Weighted clusters for the spin-1 Heisenberg model on the J₁–J₂ diamond lattice, J = (1, 0.8)

Spins 1 sit on the infinite J₁–J₂ diamond lattice. Its 3D cell has two sites (A1, A2), and A2(1,0,0) is A2 shifted by (1,0,0) cells. Each cell's 16 bonds form two symmetry classes:
class 1, J₁ = 1: A1–A2, A1–A2(1,0,0), A1–A2(0,1,0), A1–A2(0,0,−1) (first neighbours, making a connected net)
class 2, J₂ = 0.8: A1–A1(1,0,0), A1–A1(0,1,0), A1–A1(0,0,1), A1–A1(1,−1,0), A1–A1(1,0,1), A1–A1(0,1,1), A2–A2(1,0,0), A2–A2(0,1,0), A2–A2(0,0,1), A2–A2(1,−1,0), A2–A2(1,0,1), A2–A2(0,1,1) (second neighbours, making separate nets)
H = Σ J Sᵢ·Sⱼ counts each bond once, with ħ = 1. Bound the ground-state energy per site, e.

Bounds are rounded outwards (lower ones down, upper ones up), and a tiny safety margin can shift even round values. Gaps and percentages come from the printed numbers.

Let c₁, c₂ be the means of ⟨S·S⟩ over each class. Then e = 2c₁ + 4.8 c₂. Adding angular momenta shows 6c₂ ≥ −4 on a tetrahedron (A1, A1(1,0,0), A1(1,−1,0), A1(1,0,1)) and 4c₁ + 6c₂ ≥ −5 on a 5-site simplex (A1, A2, A1(−1,0,0), A1(0,−1,0), A1(0,0,1)). Multiplying by 0.3 and 0.5 and summing gives e ≥ −3.7000.

Any state bounds e from above. These repeat a unit along the given cell vectors, perhaps with commuting or disjoint gates on top, so that interval arithmetic can evaluate them on the infinite lattice.
optimized unit | repeated by | e ≤
20 unentangled spins | (2,−1,1) (1,−1,−2) (0,2,0) | −1.7562
20 spins with 160 commuting gates exp(−iθSᶻSᶻ), one a bond, in local axes | (2,−1,1) (1,−1,−2) (0,2,0) | −2.0413
two 10-site clusters | (2,−1,1) (1,−1,−2) (0,2,0) | −1.9022
two 10-site clusters joined by six 3-site gates | (2,−1,1) (1,−1,−2) (0,2,0) | −1.9504

For Anderson's cluster bound, spread one cell's total couplings, 4 for c₁ and 9.6 for c₂, over the matching terms in a cluster, to make an operator W. Averaged over its symmetry copies, ⟨W⟩ = 2e in the ground state, so e ≥ λ/2 for its lowest eigenvalue λ. The weights can be tuned, and other terms added with weights that cancel over equivalent places, since neither changes that average. These are six of 40 clusters tried with tuned weights, each the best trade-off of bound and simplicity in its size range, except V, picked as a weaker contrast:
I, A1 with three of its 16 neighbours: A1, A2(1,0,0), A2(0,1,0), A2(0,0,−1)
II, A1 with four of its 16 neighbours: A1, A2, A2(1,0,0), A2(0,1,0), A2(0,0,−1)
III, a triangle with four of its 30 neighbours: A1, A2, A1(0,0,1), A1(−1,0,0), A1(0,−1,0), A1(1,0,1), A1(0,1,1)
IV, a class-1 bond with six of its 24 neighbours: A1, A2, A1(−1,0,0), A1(0,−1,0), A1(0,0,1), A2(1,0,0), A2(0,1,0), A2(0,0,−1)
V, a class-2 tetrahedron with four of its 34 neighbours: A1, A1(1,0,0), A1(0,1,0), A1(0,0,−1), A2, A2(2,0,0), A2(0,2,0), A2(0,0,−2)
VI, a triangle with six of its 30 neighbours and one further site: A1, A2, A1(0,0,1), A1(1,0,1), A1(0,1,1), A2(1,1,1), A1(−1,0,0), A1(0,−1,0), A2(0,0,1), A2(0,0,−1)

The table has certified lower bounds on e, with the number of free weights in brackets. The gap is from a row's best bound to the best trial state's energy, relative to that energy's magnitude, 2.0413.
cluster | sites | bonds by class | equal weights | tuned weights | added pair terms | added four-site terms | gap | seconds
I | 4 | 3+3 | −4.8001 | none free | none free | none free | 135% | <0.1
II | 5 | 4+6 | −3.4001 | none free | none free | none free | 67% | <0.1
III | 7 | 4+11 | −3.6819 | −3.2658 (5) | −3.2278 (10) | −3.1402 (15) | 54% | 0.7
IV | 8 | 7+12 | −3.3997 | −3.2001 (2) | −3.2001 (4) | −3.2001 (6) | 57% | 0.7
V | 8 | 4+6 | −5.7077 | none free | none free | none free | 180% | 0.1
VI | 10 | 8+13 | −4.7973 | −3.1980 (8) | −3.1261 (26) | not run | 53% | 20
On VI, tuned weights close 58% of the gap from −4.7973 and added pair terms 2.6%. The 7 sites of III beat the 8 of V by 2.5675.

Number the sites of IV from 1 to 8. Each row's terms share its weight evenly.
for | terms | equal weight | mean in a ground state of that W | tuned weight
c₁ | 1–2 | 4/7 | 0.925 | 1
c₁ | 1–6, 1–7, 1–8, 2–3, 2–4, 2–5 | 24/7 | −0.402 | 3
c₂ | 1–3, 1–4, 1–5, 2–6, 2–7, 2–8 | 4.8 | −0.573 | 5.5
c₂ | 3–4, 3–5, 4–5, 6–7, 6–8, 7–8 | 4.8 | −0.667 | 4.1
Equal weights let c₁ be −0.402 on 1–6 but 0.925 on the equivalent 1–2. Tuning gives these two terms the weights 0.50 and 1.0, and both means become 0.000 in a mixture of the tuned W's lowest states. For total Sᶻ = 0, 1, 2, 3, 4, W's lowest levels are −6.4000, −6.2885, −6.2885, −5.6268, −4.9876, and no other sector goes below the least of them. With these rounded weights, interval Cholesky factorization proves W ≥ −6.4001, so e ≥ −3.2001.

The best lower bound is the table's entry for VI with added pair terms, whose certificate isn't printed. So −3.1261 ≤ e ≤ −2.0413, which is 0.2851 to 1.3699 below the unentangled state's −1.7562.
uncertified mean | optimum of cluster VI | best trial state | difference × coefficient in e
c₁ | −0.3596 | −0.2034 | 0.3124
c₂ | −0.5014 | −0.3405 | 0.7723
The last column adds up to 1.0847, which differs from cluster VI's gap of 1.0848 owing to rounding.

Retuning cluster IV, without added terms, at other values of J₂ gives these bounds, beside its uncertified means:
J₂ | e ≥ | c₁ | c₂
0.2 | −1.6395 | −0.81 | −0.01
0.4 | −1.9562 | −0.46 | −0.43
0.6 | −2.5125 | −0.41 | −0.47
1 | −4.0001 | 0.00 | −0.67
1.2 | −4.8001 | 0.00 | −0.67
1.6 | −6.4001 | 0.00 | −0.67
Used as a trial state at another J₂, the original ground state has energy e + (6c₂)(J₂ − 0.8), which can't be below that row's bound. Since e ≤ −2.0413, J₂ = 1.6 gives c₂ ≥ (−6.4001 + 2.0413)/4.8 ≥ −0.909 and J₂ = 0.2 gives c₂ ≤ (−1.6395 + 2.0413)/(−3.6) ≤ −0.111.